The best shape of cluster for the Hubbard model on the simple hexagonal lattice at n = 1

Spin-½ electrons move on an infinite three-dimensional lattice. The bond vectors, in the lattice basis, are of two types:
  α: (1,0,0), (0,1,0), (1,1,0), with t = 1
  β (between layers): (0,0,1), with t = 0.25
Each site has eight bonds.

  H = −Σ_bonds t T_ij + Σ_sites U d_i,

with T_ij = Σ_σ (c†_iσ c_jσ + h.c.), n_i = n_i↑ + n_i↓ and d_i = n_i↑ n_i↓. Here U = 1. There is n = 1 electron per site, and e is the ground-state energy per site.

Which of these clusters of five sites gives the highest lower bound on e? Sites are named by position, so 100 is the site at (1,0,0).
  (a) 000 001 002 003 010
  (b) 001 002 003 010 011
  (c) 000 001 002 011 121
  (d) 000 001 010 111 120
  (e) 000 001 010 100 111
  (f) 011 101 110 111 221
  (g) 000 001 010 011 110
  (h) 000 001 010 110 120
  (i) 000 001 010 100 110

Bounds are rounded outwards (lower ones down, upper ones up). Gaps come from the printed numbers.

Averaging a ground state over the lattice's symmetries keeps its energy and gives equivalent terms equal means. So if a cluster operator h has the same total coefficient, for each type of term, as one cell of H − μ Σ n_i, then e − μ = ⟨h⟩, which is at least the lowest level λ of h over all sectors of particle number and Sᶻ. Each bound has its own best μ, and a cluster's means refer to a mixture of the lowest states of h with the right density. A cell has three α bonds and one β bond, so with the sites numbered as listed, equal weights are:
cluster | bonds | shape | weight of a bond (α, β) | of a site
(a) | α 15, β 12 23 34 | path | 3, 1/3 | 1/5
(b) | α 15, β 12 23 45 | path | 3, 1/3 | 1/5
(c) | α 24 45, β 12 23 | tree | 3/2, 1/2 | 1/5
(d) | α 13 24 35, β 12 | path | 1, 1 | 1/5
(e) | α 13 14 25, β 12 | tree | 1, 1 | 1/5
(f) | α 14 24 45, β 34 | star | 1, 1 | 1/5
(g) | α 13 15 24 35, β 12 34 | triangle, 4-ring | 3/4, 1/2 | 1/5
(h) | α 13 14 34 35 45, β 12 | two triangles, one dangling site | 3/5, 1 | 1/5
(i) | α 13 14 15 35 45, β 12 | two triangles, one dangling site | 3/5, 1 | 1/5

Upper bounds come from trial states. Uncorrelated sites, filled at random so as to minimize just the on-site terms, have energy 0. A Hartree–Fock state with no appreciable local spins and about equal densities on all sites gives e ≤ −1.7411. Separate rods holding 7/12 of the bonds, in matrix-product states of bond dimension 50, give e ≤ −1.4601. A gap is the distance from a lower bound to −1.7411, relative to the energy 1.7411 gained over the uncorrelated sites.

Each bound is at its best μ. N lists the particle numbers in one optimal mixture, with uncertified probabilities.
cluster | equal weights | optimized weights | gap | N | seconds
(a) | −6.0426 | −5.7760 | 232% | 3 (0.343), 4 (0.007), 5 (0.300), 7 (0.347), others (0.003) | 0.3
(b) | −5.9997 | −5.7760 | 232% | 4 (0.24), 5 (0.52), 6 (0.24) | 0.3
(c) | −4.2953 | −4.2483 | 144% | 4 (0.226), 5 (0.549), 6 (0.225) | 0.2
(d) | −4.6507 | −4.2565 | 144% | 4 (0.173), 5 (0.653), 6 (0.174) | 0.2
(e) | −4.6341 | −4.0294 | 131% | 3 (0.044), 4 (0.153), 5 (0.563), 6 (0.224), 7 (0.010), others (0.006) | 0.2
(f) | −3.3680 | −3.2590 | 87% | 2 (0.02), 3 (0.07), 4 (0.29), 5 (0.24), 6 (0.30), 7 (0.05), 8 (0.03) | 0.2
(g) | −3.6378 | −3.0191 | 73% | 5 | 0.2
(h) | −3.0308 | −2.7374 | 57% | 5 | 0.3
(i) | −2.9287 | −2.7167 | 56% | 4 (0.45), 5 (0.10), 6 (0.45) | 0.2

Cluster (i) is best either way. Here a cluster with more bonds always gives the better optimized bound. Reweighting helps (g) most, by 0.6187.

The weights of (a), at μ = 0.5, round to
  h = −3 T_15 − 0.25 T_12 + 0.62 d_1 + 0.38 d_5 − 0.31 n_1 − 0.19 n_5.
With 0, 1, 2, … electrons the lowest levels are about 0.00, −3.26, −6.276, −6.276, −6.276, −6.276, −6.276, −6.276, −6.276, −3.26, 0.00. The proved minimum gives e ≥ −6.2760 + 0.5 = −5.7760.

The weights of (h), at μ = 2.21, round to
  h = −1.32(T_13 + T_14)/2 − 0.65 T_34 − 1.03(T_35 + T_45)/2 − 0.25 T_12 + 0.49 d_1 + 0.04 d_2 + 0.28(d_3 + d_4)/2 + 0.19 d_5 − 0.44 n_1 − 0.1 n_2 − 1.4(n_3 + n_4)/2 − 0.27 n_5.
The levels are about 0.00, −2.15, −4.25, −4.63, −4.946, −4.949, −4.948, −4.913, −4.84, −4.19, −3.42. The proved minimum gives e ≥ −4.9487 + 2.21 = −2.7387. A separate certificate, not shown, has less rounded coefficients, and its own minimum over all particle numbers gives −2.7374.

For (i), at μ = 1.33, h is the sum over rows of the coefficient times the average of the operators.
operators | equal share | mean at equal shares (uncertified) | optimized coefficient, rounded
T_ij on α bonds, total −3:
  T_13, T_14 | 2/5 | 0.88 | −1.3
  T_15 | 1/5 | 1.06 | −0.69
  T_35, T_45 | 2/5 | 1.04 | −1.01
d_i, total 1:
  d_1 | 1/5 | 0.13 | 0.61
  d_2 | 1/5 | 0.80 | 0.02
  d_3, d_4 | 2/5 | 0.13 | 0.06
  d_5 | 1/5 | 0.12 | 0.31
n_i, total −1.33:
  n_1 | 1/5 | 0.73 | −0.76
  n_2 | 1/5 | 1.79 | 0.09
  n_3, n_4 | 2/5 | 0.89 | −0.04
  n_5 | 1/5 | 0.70 | −0.62
The terms that leave no choice add −0.25 T_12.
The levels are about 0.00, −2.06, −3.99, −4.028, −4.044, −4.048, −4.049, −3.75, −3.36, −2.55, −1.66. The proved minimum gives e ≥ −4.0493 + 1.33 = −2.7193. A separate certificate with less rounded coefficients gives −2.7167. Equal weights let ⟨n_2⟩ exceed ⟨n_5⟩ by 1.09, and the optimum brings both to about 1.00.

The gap 0.9756 of (i) splits among the terms of H by the difference of their uncertified means:
term | coefficient per site | mean in the bound | in the best trial state | part of the gap
T_ij on α bonds | −3 | 0.890 | 0.652 | 0.714
T_ij on β bonds | −0.25 | 1.097 | 0.140 | 0.239
d_i | 1 | 0.227 | 0.250 | 0.023

Two shapes can share H, each adding its own λ. Pairing (i) with (a), (b), (c), (d), (e), (f), (g) or (h) gains nothing at this precision.

Result: −2.7167 ≤ e ≤ −1.7411, a gap of 56%. The lower bound comes from the separate certificate for cluster (i).

With U tripled, the optimized bounds become (a) −5.3171, (b) −5.3170, (c) −3.7930, (d) −3.8063, (e) −3.5874, (f) −2.8295, (g) −2.5975, (h) −2.3146 and (i) −2.2884, so the lead is unchanged.